Building a superpotential for a Cornell potential with a Gaussian contact term for strangeonium, one function at a time

In the continuum in three dimensions, H = −2∇² + V(r), in GeV and GeV⁻¹, for two quarks of mass 0.5, with V(r) = −0.5/r + 0.18r − 0.6e^(−r²). Bound the lowest level E with ℓ = 2 and with ℓ = 4 by factorizing H. Errors are relative to the kinetic energy.

Bounds are rounded outwards (lower ones down, upper ones up). Errors come from the printed numbers, unless stated otherwise.

For ℓ = 2 and any φ(r), let A = d/dr − 3/r + φ. On reduced radial functions H = 2A†A + L, where L = V + 2(φ′ + 6φ/r − φ²), so E ≥ inf L (Barta), as A†A ≥ 0. If the solution of Au = 0 has a finite norm and energy, it gives the upper bound ⟨L⟩. Maximizing inf L is a convex problem. Of 32 candidate terms, each step adds the one that does best and can be rounded and proved in interval arithmetic, with near ties going to the shorter formula. A few of the others, picked by rank, are compared with it, using unrounded and uncertified optima. The tables give each step's bounds, L at a few radii, and the time to round and prove the lower bound. Errors are measured from the middle of the node count's interval.

1. Alone, √(2 + r) leaves an error of 10%. Using a constant instead would make it 2.2 times as large, and using 1/(20 + r) instead would make it 2.9 times as large. With φ = 0.2√(2 + r), L = −0.5/r − 0.16 + 0.1r + 2.4√(2 + r)/r + 0.2/√(2 + r) − 0.6e^(−r²) ≥ 1.557, tightest at r ≈ 6.3. Here u = r³ exp(−2(2 + r)^(3/2)/15).
2. Adding r/(400 + r²) removes 95% of the error. That gain would be 98% as large with r/√(400 + r²), 88% with √(20 + r) and under 1% with 1/r. With φ = 0.0612√(2 + r) + 26.01r/(400 + r²), L = −0.5/r − 0.01498176 + 0.17250912r + 0.7344√(2 + r)/r + 0.0612/√(2 + r) − 6.367248r√(2 + r)/(400 + r²) + 364.14/(400 + r²) − 1457.0802r²/(400 + r²)² − 0.6e^(−r²) ≥ 1.6153, tightest at r ≈ 3.8 and 7.1. Here u = r³ (400 + r²)^(−13.005) exp(−0.0408(2 + r)^(3/2)).
3. Adding r e^(−0.0025r²) removes 57% of the error. That gain would be 65% as large with r/√(400 + r²), 2.1% with 1/(20 + r) and under 1% with √(5 + r). With φ = 0.063√(2 + r) + 59r/(400 + r²) − 0.08336r e^(−0.0025r²), φ′ = 0.0315/√(2 + r) − 59(20 + r)(r − 20)/(400 + r²)² + 0.0004168(r² − 200)e^(−0.0025r²) and L ≥ 1.6169, tightest at r ≈ 4.1 and 7.8.

A validated node count gives 1.61811492 < E < 1.61811493, with a kinetic energy near 0.599.
step | lower | error | upper | error | L(2) | L(4.3) | L(6) | L(8) | L(10) | time
1 | 1.557 | 10% | 1.6259 | 1.3% | 2.279 | 1.634 | 1.559 | 1.589 | 1.679 | 20 ms
2 | 1.6153 | 0.47% | 1.61824 | 0.021% | 1.6366 | 1.6157 | 1.6160 | 1.6167 | 1.6365 | 50 ms
3 | 1.6169 | 0.20% | 1.6181206 | 0.00095% | 1.6451 | 1.6170 | 1.6178 | 1.6170 | 1.6216 | 70 ms

Refitting without one term multiplies the final unrounded error by ∞ (√(2 + r)), 3.9 (r/(400 + r²)) and 2.4 (r e^(−0.0025r²)). At step 3 the dual optimum (uncertified), the lowest-energy distribution that these terms can't rule out, puts probabilities 0.4386, 0.5607 and 0.0007 at r ≈ 4.16, 7.69 and 24.9. Its ⟨r⟩ ≈ 6.15 and ⟨V⟩ ≈ 1.02 compare with the true 6.16 and 1.02.

For ℓ = 4, L = V + 2(φ′ + 10φ/r − φ²).

1. Alone, √(2 + r) leaves an error of 6.1%. Using a constant instead would make it 2.3 times as large, and using 1/(20 + r) instead would make it 3.3 times as large. With φ = 0.2√(2 + r), L = −0.5/r − 0.16 + 0.1r + 4√(2 + r)/r + 0.2/√(2 + r) − 0.6e^(−r²) ≥ 2.217, tightest at r ≈ 8.6. Here u = r⁵ exp(−2(2 + r)^(3/2)/15).
2. Adding r/√(400 + r²) removes 98% of the error. That gain would be 95% as large with r/(25 + r²). With φ = 0.06√(2 + r) + 1.1057r/√(400 + r²), L = −0.5/r − 0.0144 + 0.1728r + 1.2√(2 + r)/r + 0.06/√(2 + r) − 0.265368r√(2 + r)/√(400 + r²) + 24.3254/√(400 + r²) − 2.44514498r²/(400 + r²) − 2.2114r²/(400 + r²)^(3/2) − 0.6e^(−r²) ≥ 2.2645, tightest at r ≈ 6.2 and 9.9. Here u = r⁵ exp(−0.04(2 + r)^(3/2) − 1.1057√(400 + r²)).
3. Adding e^(−0.05r) removes 64% of the error. That gain would be 95% as large with a constant. With φ = 0.193√(2 + r) + 0.3905r/√(400 + r²) − 0.23104e^(−0.05r), φ′ = 0.0965/√(2 + r) + 156.2/(400 + r²)^(3/2) + 0.011552e^(−0.05r) and L ≥ 2.26518, tightest at r ≈ 6.4 and 9.9.

A validated node count gives 2.26556701 < E < 2.26556702, with a kinetic energy near 0.797.
step | lower | error | upper | error | L(4) | L(6.5) | L(8.4) | L(10) | L(11) | time
1 | 2.217 | 6.1% | 2.2713 | 0.72% | 2.646 | 2.276 | 2.218 | 2.233 | 2.261 | 10 ms
2 | 2.2645 | 0.13% | 2.265579 | 0.0015% | 2.2781 | 2.2646 | 2.2650 | 2.2646 | 2.2652 | 50 ms
3 | 2.26518 | 0.049% | 2.2655687 | 0.00021% | 2.27095 | 2.26520 | 2.26531 | 2.26519 | 2.26541 | 90 ms

At step 3 the dual optimum (uncertified), the lowest-energy distribution that these terms can't rule out, puts probabilities 0.0009, 0.4172 and 0.5819 at r ≈ 0.8324, 6.359 and 10.07. Its ⟨r⟩ ≈ 8.51 and ⟨V⟩ ≈ 1.47 compare with the true 8.51 and 1.47.

These factorizations alone put the excitation energy between 0.6470 and 0.6487.